A donor with mass ratio 0.25 in a magnetic field of 0.8, m = −1, odd in z: a lower bound from the local energy, built term by term

An electron moves at distance r from a charge 1 fixed at the origin, and at distance ρ from the z axis. Its mass is 0.25 along z and 1 across, so throughout, the z terms of ∇² and of products of gradients are divided by 0.25. A magnetic field of strength 0.8 is parallel to z. In the symmetric gauge, and with spin left out, it adds 0.8²/8 times the squared distance from the axis, and 0.8/2 times the angular momentum about it. E is the lowest level with angular momentum −1 about the z axis that is odd in z. In the crystal's effective atomic units
  H = −∇²/2 + V, with V = −1/r − 2/5 + 2ρ²/25.
A large variational calculation gives E ≈ 0.311606 (computed), and the continuum for this symmetry starts at 0.4. The task is to prove a lower bound without a basis set.

The configurations are 0 ≤ ρ ≤ r. The lowest state is unique and has no nodes beyond those that its symmetry forces, so it is χ times a function of r and ρ, where χ = (x − iy)z. As ∇²χ = 0, ∇²(χf) = χΔf, where Δf = ∇²f + 2∇χ·∇f/χ. Then
  |∇r|² = 4 − 3ρ²/r², |∇ρ|² = 1, ∇r·∇ρ = ρ/r, Δr = 12/r + 3ρ²/r³, Δρ = 3/ρ.

The local energy of φ = χ exp(−S) is
  W = Hφ/φ = V + ΔS/2 − |∇S|²/2.
For any state ψ of this form, integration by parts gives ⟨ψ|H − W|ψ⟩ = ∫|∇ψ − ψ∇φ/φ|²/2 ≥ 0, so E ≥ inf W (Barta's inequality). Here S must be finite inside the region. It may have cusps, but no kink across a surface, which would add a delta function to W. W is concave in the coefficients of S, so optimizing them is a convex problem with one constraint for each configuration, and only a few constraints are active. Adding a multiple of f to S changes W at the rate Δf/2 − ∇S·∇f. It can raise the best bound by at most its coefficient times the sum of these rates, weighted by the active constraints' Lagrange multipliers. Limits are for ε → 0⁺. Where W diverges, the constraint is that its leading coefficient is not negative, and the rates are those of that coefficient. The rates use the printed coefficients. Multipliers and optimized values are only computed. The multipliers add up to 1, apart from those where W diverges, and negligible ones are left out. “Proved” means that W ≥ the bound, with its denominators cleared, was verified rigorously for all configurations by Bernstein subdivision. Proved bounds are rounded down, and the gaps and their percentages come from the bounds and E as printed.

Start with S = αr, for which
  W = (6α − 1)/r + 3αρ²/(2r³) − 2α² − 2/5 + 3α²ρ²/(2r²) + 2ρ²/25.
With α = 0.2, E ≥ −0.48 is proved, which leaves a gap of 0.79 to the computed E.
At the optimum, the active constraints are:
  (1) r = 10, ρ = 0 (along the axis): W = −2α² + 3α/5 − 1/2, multiplier 1
  (2) r = ε, ρ = 0 (at the origin, along the axis): εW → 6α − 1, multiplier 0.011
Constraint (1) lies on ρ = 0, where
  W = (6α − 1)/r − 2α² − 2/5.

Each new term comes from a scan of simple ones, with constants sized from the variational wave function. Every candidate in turn is added, with all the coefficients roughly optimized, and one is picked by how much of the gap it closes, with a penalty for a long Δf. The other candidates shown are sampled afterwards, favouring those that gain, but leaving out any that beat it or nearly tie. Pairs of the candidates shown are tried too, though some may be skipped. A pair is kept only if it looks clearly better than those tried that include the term picked and have no tiny coefficient. The search also tries dropping a term that it added earlier, or changing any constant in it. These tries are reported only when they are adopted.

Round 1. About 60 candidates are tried for a term βf, including these:
  f = r²ρ²/(30 + r²), Δf = 8r²/(30 + r²) + 40ρ²/(30 + r²) − 72r²ρ²/(30 + r²)² + 24ρ⁴/(30 + r²)² + 32r⁴ρ²/(30 + r²)³ − 24r²ρ⁴/(30 + r²)³.
  f = ρ, Δf = 3/ρ. It makes εW → 3β/2 at r = 10 + ε, ρ = ε, so β ≥ 0.
  f = ρ², Δf = 8.
  f = r²/(30 + r), Δf = 32/(30 + r) − 28r/(30 + r)² + 9ρ²/(r(30 + r)²) + 8r²/(30 + r)³ − 6ρ²/(30 + r)³.
  f = ln(300 + r² − ρ²), Δf = 24/(300 + r² − ρ²) − 16r²/(300 + r² − ρ²)² + 16ρ²/(300 + r² − ρ²)².
  f = ρ³/(3 + r)², Δf = 15ρ/(3 + r)² − 36ρ³/(r(3 + r)³) − 6ρ⁵/(r³(3 + r)³) − 18ρ⁵/(r²(3 + r)⁴) + 24ρ³/(3 + r)⁴.
  f = ρ²/(r(30 + r)), Δf = 8/(r(30 + r)) − 8ρ²/(r³(30 + r)) − 9ρ⁴/(r⁵(30 + r)) − 8ρ²/(r²(30 + r)²) − 9ρ⁴/(r⁴(30 + r)²) + 8ρ²/(r(30 + r)³) − 6ρ⁴/(r³(30 + r)³).
With all the coefficients optimized again:
  f | rates at (1), (2) | weighted sum | best β | bound
  r²ρ²/(30 + r²) | 3.1, 0 | 3.1 | 0.19 | −0.10
  ρ | +∞, +∞ | +∞ | 0.72 | 0.12
  ρ² | 4, 0 | 4 | 0.19 | 0.30
  r²/(30 + r) | −0.031, 0 | −0.031 | no gain (meaning under about 1% of what is left to gain)
  ln(300 + r² − ρ²) | −0.015, 0 | −0.015 | no gain
  ρ³/(3 + r)² | 0, 0 | 0 | no gain
  ρ²/(r(30 + r)) | 0.01, 0.13 | 0.011 | 0.85 | −0.45
Keep ρ², so that S = αr + βρ².
With β = 0.1881 and α = 0.167, E ≥ 0.2966 is proved, which leaves a gap of 0.015.
At the optimum, the active constraints are:
  (1) r = 1/ε, ρ = 0 (far away, along the axis): W → −2α² + 4β − 2/5, multiplier 0.5
  (2) r = 4.2, ρ = 4.2 (perpendicular to the axis): multiplier 0.27
  (3) r = 3, ρ = 0 (along the axis): W = −2α² + 2α + 4β − 11/15, multiplier 0.23
Constraint (2) lies on r = ρ, where
  W = (15α − 2)/(2ρ) + 4β − 2/5 + 2ρ²/25 − (α + 2βρ)²/2.

Round 2. About 60 candidates are tried for a term γf, including these:
  f = ρ⁴/(3 + r)², Δf = 24ρ²/(3 + r)² − 40ρ⁴/(r(3 + r)³) − 6ρ⁶/(r³(3 + r)³) − 18ρ⁶/(r²(3 + r)⁴) + 24ρ⁴/(3 + r)⁴.
  f = ln(10 + r), Δf = 12/(r(10 + r)) + 3ρ²/(r³(10 + r)) − 4/(10 + r)² + 3ρ²/(r²(10 + r)²).
  f = r²ρ²/(100 + r²), Δf = 8r²/(100 + r²) + 40ρ²/(100 + r²) − 72r²ρ²/(100 + r²)² + 24ρ⁴/(100 + r²)² + 32r⁴ρ²/(100 + r²)³ − 24r²ρ⁴/(100 + r²)³.
  f = ρ²/(2 + ρ), Δf = 8/(2 + ρ) − 7ρ/(2 + ρ)² + 2ρ²/(2 + ρ)³.
  f = ρ²/(0.5 + ρ), Δf = 8/(0.5 + ρ) − 7ρ/(0.5 + ρ)² + 2ρ²/(0.5 + ρ)³.
With all the coefficients optimized again:
  f | rates at (1), (2), (3) | weighted sum | best γ | bound
  ρ⁴/(3 + r)² | 0, −7.2, 0 | −1.9 | −0.0088 | 0.2981
  ln(10 + r) | 0, 0.00024, 0.091 | 0.021 | no gain
  r²ρ²/(100 + r²) | 4, −1.0, 0.33 | 1.8 | 0.0077 | 0.3014
  ρ²/(2 + ρ) | 2, −1.2, 2 | 1.1 | 0.021 | 0.3003
  ρ²/(0.5 + ρ) | 8, −1.4, 8 | 5.5 | 0.011 | 0.3006
Keep r²ρ²/(100 + r²), so that S = αr + βρ² + γr²ρ²/(100 + r²).
With γ = 0.008, β = 0.186 and α = 0.18, E ≥ 0.3009 is proved, which leaves a gap of 0.011.
At the optimum, the active constraints are:
  (1) r = 6.6, ρ = 0 (along the axis): W = −2α² + 10α/11 + 4β + 4356γ/3589 − 91/165, multiplier 0.85
  (2) r = 5.7, ρ = 5.7 (perpendicular to the axis): multiplier 0.15

Round 3. About 60 candidates are tried for a term δf, including these:
  f = r²/(10 + r), Δf = 32/(10 + r) − 28r/(10 + r)² + 9ρ²/(r(10 + r)²) + 8r²/(10 + r)³ − 6ρ²/(10 + r)³.
  f = ln(300 + r² − ρ²).
  f = ρ²/(2 + ρ).
  f = ρ²/(5 + ρ), Δf = 8/(5 + ρ) − 7ρ/(5 + ρ)² + 2ρ²/(5 + ρ)³.
  f = ln(10 + r).
  f = ρ. It makes εW → 3δ/2 at r = 10 + ε, ρ = ε, so δ ≥ 0.
With all the coefficients optimized again:
  f | rates at (1), (2) | weighted sum | best δ | bound
  r²/(10 + r) | 0.21, −0.58 | 0.092 | 0.025 | 0.3034
  ln(300 + r² − ρ²) | 0.0043, 0.04 | 0.0097 | 0.40 | 0.3051
  ρ²/(2 + ρ) | 2, −1.9 | 1.4 | 0.0077 | 0.3041
  ρ²/(5 + ρ) | 0.8, −1.6 | 0.44 | 0.016 | 0.3043
  ln(10 + r) | 0.0041, −0.067 | −0.0066 | −0.23 | 0.3028
  ρ | +∞, −2.1 | +∞ | 0.0044 | 0.3038
Keep ln(300 + r² − ρ²), so that S = αr + βρ² + γr²ρ²/(100 + r²) + δ ln(300 + r² − ρ²).
With δ = 0.4, γ = 0.008, β = 0.1872 and α = 0.167, E ≥ 0.3048 is proved, which leaves a gap of 0.0068.
At the optimum, the active constraints are:
  (1) r = 8.4, ρ = 0 (along the axis): multiplier 0.89
  (2) r = 6.6, ρ = 6.6 (perpendicular to the axis): multiplier 0.11
  (3) r = ε, ρ = 0 (at the origin, along the axis): εW → 6α − 1, multiplier 0.033

Round 4. About 50 candidates are tried for a term ηf, including these:
  f = ρ. It makes εW → 3η/2 at r = 10 + ε, ρ = ε, so η ≥ 0.
  f = ρ⁴/(r³(30 + r)), Δf = 24ρ²/(r³(30 + r)) − 12ρ⁴/(r⁵(30 + r)) − 45ρ⁶/(r⁷(30 + r)) + 4ρ⁴/(r⁴(30 + r)²) − 21ρ⁶/(r⁶(30 + r)²) + 8ρ⁴/(r³(30 + r)³) − 6ρ⁶/(r⁵(30 + r)³).
  f = ρ⁴/(r³(10 + r)), Δf = 24ρ²/(r³(10 + r)) − 12ρ⁴/(r⁵(10 + r)) − 45ρ⁶/(r⁷(10 + r)) + 4ρ⁴/(r⁴(10 + r)²) − 21ρ⁶/(r⁶(10 + r)²) + 8ρ⁴/(r³(10 + r)³) − 6ρ⁶/(r⁵(10 + r)³).
  f = ρ⁴/(100 + r²), Δf = 24ρ²/(100 + r²) − 48ρ⁴/(100 + r²)² + 32r²ρ⁴/(100 + r²)³ − 24ρ⁶/(100 + r²)³.
With all the coefficients optimized again:
  f | rates at (1), (2), (3) | weighted sum | best η | bound
  ρ | +∞, −2.5, +∞ | +∞ | 0.0058 | 0.3088
  ρ⁴/(r³(30 + r)) | 0, −0.13, 0 | −0.014 | −0.24 | 0.3070
  ρ⁴/(r³(10 + r)) | 0, −0.28, 0 | −0.031 | −0.091 | 0.3067
  ρ⁴/(100 + r²) | 0, −17, 0 | −1.9 | −0.0023 | 0.3093
Keep ρ⁴/(100 + r²), so that S = αr + βρ² + γr²ρ²/(100 + r²) + δ ln(300 + r² − ρ²) + ηρ⁴/(100 + r²).
With η = −0.0023, δ = 0.52, γ = 0.0104, β = 0.18743 and α = 0.1667, E ≥ 0.3092 is proved, which leaves a gap of 0.0024.

In all, S = 0.1667r + 0.18743ρ² + 0.0104r²ρ²/(100 + r²) + 0.52 ln(300 + r² − ρ²) − 0.0023ρ⁴/(100 + r²)
gives E ≥ 0.3092. The gap is 0.30% of the first one, and 2.7% of the binding energy. Optimized, all the terms give 0.3093, and leaving out one that was added earlier would give:
  without ρ²: −0.25
  without r²ρ²/(100 + r²): 0.3014
  without ln(300 + r² − ρ²): 0.3051